Local-energy lower bounds in the S sector of charges −1, −1, +3 with masses 6, 1, 12

Particles 1, 2 and 3 have charges −1, −1, +3 and masses 6, 1, 12, and move in continuous space. With ħ = 1,
H = p₁²/12 + p₂²/2 + p₃²/24 − 3/r₁ − 3/r₂ + 1/r₁₂,
where r₁ and r₂ are measured from particle 3 and p₃ = −p₁ − p₂.
The S sector has L = 0 and even parity. Its continuum starts at E∞ = −18, the 1s energy of the pair (1, 3), whose reduced mass is 4. Bound the bottom E₁ of its spectrum from below without knowing any higher level, with gaps relative to the binding energy B = E∞ − E₁.

Bounds and the final range are rounded outwards (lower ends down, upper ends up). Gaps come from the printed numbers.

Barta's inequality. Take φ = exp(−S), which needn't be normalizable. Writing ψ = φf gives ⟨H⟩ = ∫ |φ|² Σᵢ|∇ᵢf|²/(2mᵢ) + ⟨Hφ/φ⟩, so E₁ is at least the infimum of the local energy Hφ/φ = V + Σᵢ(ΔᵢS − |∇ᵢS|²)/(2mᵢ). The poles of the potential V cancel if S's slope in each distance is exactly that pair's reduced mass times its attraction, here 4 × 3, (12/13) × 3 and −(6/7) × 1. That gives S₀ = 12r₁ + (36/13)r₂ − (6/7)r₁₂ and, with θᵢ the angle at particle i,
Hφ/φ = −2055/91 + (12/7) cos θ₁ + (216/91) cos θ₂ − (36/13) cos θ₃.
This is least on a straight line, since a stationary triangle would need all three cosines' coefficients to share a strict sign. With particle 1, 2 or 3 in the middle it is −321/13, −2367/91 or −1431/91, so E₁ ≥ −2367/91. Dropping the repulsion and p₃² gives −31.5, which is worse. From above, 111 Hylleraas terms give E₁ ≤ −19.9435, which sets the scale B ≈ 1.944.

Cubic corrections. Take S = S₀ + P/(ℓ² + r₁² + r₂²) with ℓ = 0.6, where the cubic P leaves those slopes unchanged wherever two particles meet. Hφ/φ is concave in P, so the best P solves a convex problem. Its terms were dropped one at a time, always the one least missed on a sample of triangles. The table admits them in the reverse order, and gives the best bound so far:
term added | E₁ ≥ | gap/B
r₁₂² | −2367/91 | 3.1
r₁³ | −25.95 | 3.1
r₂³ | −23.36 | 1.8
r₂(r₁² − r₁₂²) | −21.91 | 1.0
r₁(r₂² − r₁₂²) | −21.74 | 0.92
r₁₂³ | −21.68 | 0.89
[r₁r₂(r₁ + r₂ − r₁₂) + r₁₂(r₁² + r₂²)/2] | −21.19 | 0.64
r₁² | −21.16 | 0.63
r₂² | −21.15 | 0.62
r₁₂(r₁² − r₂²) | −21.14 | 0.62
With all the terms, ℓ = 0.1 gives −21.51, ℓ = 0.3 gives −21.13 and ℓ = 1 gives −21.28.

Certificates. Clearing denominators turns Hφ/φ − E into a polynomial of degree 11, and its Bernstein coefficients are checked to be nonnegative on boxes of size and shape that cover all triangles, however large. With P's coefficients rounded, which can cost a little,
P = 0.66r₁₂² − 2r₁³ − 1.6r₂³ proves E₁ ≥ −23.38;
P = 0.53r₁₂² − 1.6r₁³ − 0.79r₂³ − 0.66r₂(r₁² − r₁₂²) proves E₁ ≥ −21.93;
P = 0.534r₁₂² − 2.76r₁³ − 1.52r₂³ − 0.902r₁₂³ − 0.874r₁(r₂² − r₁₂²) − 1.58r₂(r₁² − r₁₂²) + 1.54[r₁r₂(r₁ + r₂ − r₁₂) + r₁₂(r₁² + r₂²)/2] proves E₁ ≥ −21.22. On a few triangles, the local energy of S₀ compares as follows with that for the last P, whose three parts use the unrounded slopes:
r₁, r₂, r₁₂ | Hφ/φ for S₀ | S's three slopes | V | terms linear in S | quadratic term | Hφ/φ
0.2, 0.4, 0.2 | −24.7 | 11.6, 1.99, −0.0377 | −17.5 | 19.9 | −20.9 | −18.5
0.2, 0.4, 0.6 | −15.7 | 11.6, 2.47, 0.331 | −20.8 | 20.2 | −19.1 | −19.7
0.4, 0.2, 0.2 | −26.0 | 10.2, 2.79, −0.139 | −17.5 | 20.9 | −19.7 | −16.3
0.4, 2, 2 | −20.4 | 11.9, 1.14, 0.763 | −8.5 | 8.3 | −19.9 | −20.1
0.6, 0.8, 1 | −19.7 | 10.3, 2.19, 0.591 | −7.8 | 6.4 | −17.7 | −19.1
0.8, 1, 0.2 | −24.7 | 10.6, 2.23, −0.333 | −1.75 | 4.04 | −18.51 | −16.22
1, 0.4, 0.8 | −23.5 | 8.93, 3.38, 0.333 | −9.3 | 11.7 | −18.0 | −15.6
1.2, 1.6, 2 | −19.7 | 10.1, 2.32, 0.460 | −3.9 | 3.0 | −17.1 | −18.0

What holds the cubic bound down at ℓ = 0.6. The dual optimum (uncertified) is a distribution over the triangles where Hφ/φ is least. Each row merges nearby triangles and shows the heaviest:
weight | r₁, r₂, r₁₂
54% | 0.186, 0.603, 0.704
26% | 0.003, 0.384, 0.381 (flat)
12% | infinitely large, as 1.00 : 0.70 : 0.30 (flat)
8% | 0.186, ≈ 0, 0.186 (flat)
< 1% | all others

Higher degrees. Take S = S₀ + P/(ℓ² + r₁² + r₂²)ⁿ, with P of degree 2n + 1 and ℓ from a coarse scan:
n | coefficients | ℓ | E₁ ≥ | gap/B | seconds
1 | 10 | 0.3 | −21.13 | 0.61 | 2
2 | 40 | 0.2 | −20.0328 | 0.046 | 10
3 | 98 | 0.2 | −19.9572 | 0.0070 | 70
So −19.9572 ≤ E₁ ≤ −19.9435. The binding energy lies between 1.9435 and 1.9572.